Free energy of the spin-½ transverse-field Ising antiferromagnet on the bilayer trellis lattice at T = 3

The infinite bilayer trellis lattice has sites A, B, C and D in each cell (x,y). The bonds are A–A(1,0), A–B, A–C, A–C(−1,0), A–C(0,−1), B–B(1,0), B–D, B–D(−1,0), B–D(0,−1), C–C(1,0), C–D, D–D(1,0) and their translates, where a bare letter means cell 0. Each site has Pauli matrices X, Y, Z, and H is the sum of XᵢXⱼ over bonds and −3 Zᵢ over sites. Bound f = −T ln tr e^(−H/T) per site.

Bounds are rounded outwards (lower ones down, upper ones up). Gaps and their scale Δ come from the printed numbers, and Δ is rounded up.

Cover the lattice with copies of a tile of N sites. The product of their Gibbs states gives Nf ≤ −T ln tr e^(−H_tile/T) + ⟨cut bonds⟩ (Gibbs–Bogoliubov).

The tile 1 = A, 2 = B, 3 = C, 4 = D has these levels.
even number of ↓: the characteristic polynomial has the factor E⁴ − 160E² + 1152, and the levels are −12.347, −2.749, 0 (×4), 2.749, 12.347
odd number of ↓: −2 − 2√10, −6 (×2), 2 − 2√10, −2 + 2√10, 6 (×2), 2 + 2√10
With them unrounded, the trace is e^(4.12) + e^(2.77) + 2e^(2) + e^(1.44) + e^(0.92) + … ≈ 103.82, and the cut bonds average zero, so f ≤ −3.4819.

These are the bounds from the most compact tiles found, with times that leave out that search.
N | bonds kept | f ≤ | time
4 | 4 of 12 | −3.4819 | 0.01 s
8 | 14 of 24 | −3.5376 | 0.04 s

Now order the sites by y, then x, then letter. Give each a shield, a few earlier sites, and let h be its bonds to earlier sites plus its field. By strong subadditivity, f is at least the mean over sites of ⟨h⟩ − T[S(site and shield) − S(shield)]. Each term alone is at least −T ln λmax(R), where R is e^(−h/T) traced over the site.
A has the earlier neighbours C(−1,0), A(−1,0), C(0,−1), and R has eigenvalues 3.218 (×6), 4.3564 (×2). Its shield then grows by D(−1,0).
B has the earlier neighbours A, D(−1,0), B(−1,0), D(0,−1), and R has eigenvalues 3.086 (×6), 3.627 (×8), 5.4834 (×2).
C has the earlier neighbours A, C(−1,0), and R has eigenvalues 3.086 (×2), 3.6269 (×2). Its shield then grows by B, C(1,−1).
D has the earlier neighbours C, B, D(−1,0), and R has eigenvalues 3.218 (×6), 4.3564 (×2). Its shield then grows by D(1,−1).
So −(3/4) ln(4.3564 × 5.4834 × 3.6269 × 4.3564) gives f ≥ −4.46. The Markov entropy decomposition instead minimizes that mean over density matrices that agree wherever their images under H's symmetries overlap, with shields grown to k sites. Its gap to the best tiling's f ≤ −3.5376 is given relative to Δ = 1.70, the most that the best lower bound lets f lie below −T ln 2.
k | unknown averages | f ≥ | gap/Δ | time
2 | 262 | −3.7820 | 14% | 1 s
3 | 282 | −3.7797 | 14% | 0.9 s
4 | 726 | −3.7715 | 14% | 3 s

These are some uncertified averages in the density matrices that attain those bounds.
average | k = 2 | k = 3 | k = 4
⟨XX⟩ on A, A(1,0) | −0.295 | −0.303 | −0.316
⟨XX⟩ on A, B | −0.356 | −0.354 | −0.357
⟨XX⟩ on A, C | −0.132 | −0.126 | −0.110
⟨XX⟩ on A, C(0,−1) | −0.356 | −0.358 | −0.346
⟨Z⟩ on A | 0.647 | 0.646 | 0.647
⟨XX⟩ on C(−1,0), C(0,−1) | 0.152 | 0.135 | 0.003
⟨XX⟩ on A(−1,0), C(0,−1) | 0.511 | 0.528 | 0.576
⟨XX⟩ on A, D(−1,0) | 0.152 | 0.063 | 0.059
⟨XX⟩ on A, B(−1,0) | 0.511 | 0.561 | 0.567

With translations as the only lattice symmetry, k = 2 gives −3.8034. For comparison, the high-temperature series −T ln 2 − 6T⁻¹ + T⁻² + (53/4)T⁻³ is no bound. It is set beside the bounds on f here.
T | k = 2 ≥ | tiles ≤ | series
12 | −8.879 | −8.756 | −8.803
6 | −5.195 | −4.995 | −5.070
3 | −3.782 | −3.537 | −3.478
3/2 | −3.411 | −3.177 | −0.669
3/4 | −3.378 | −3.136 | 24.665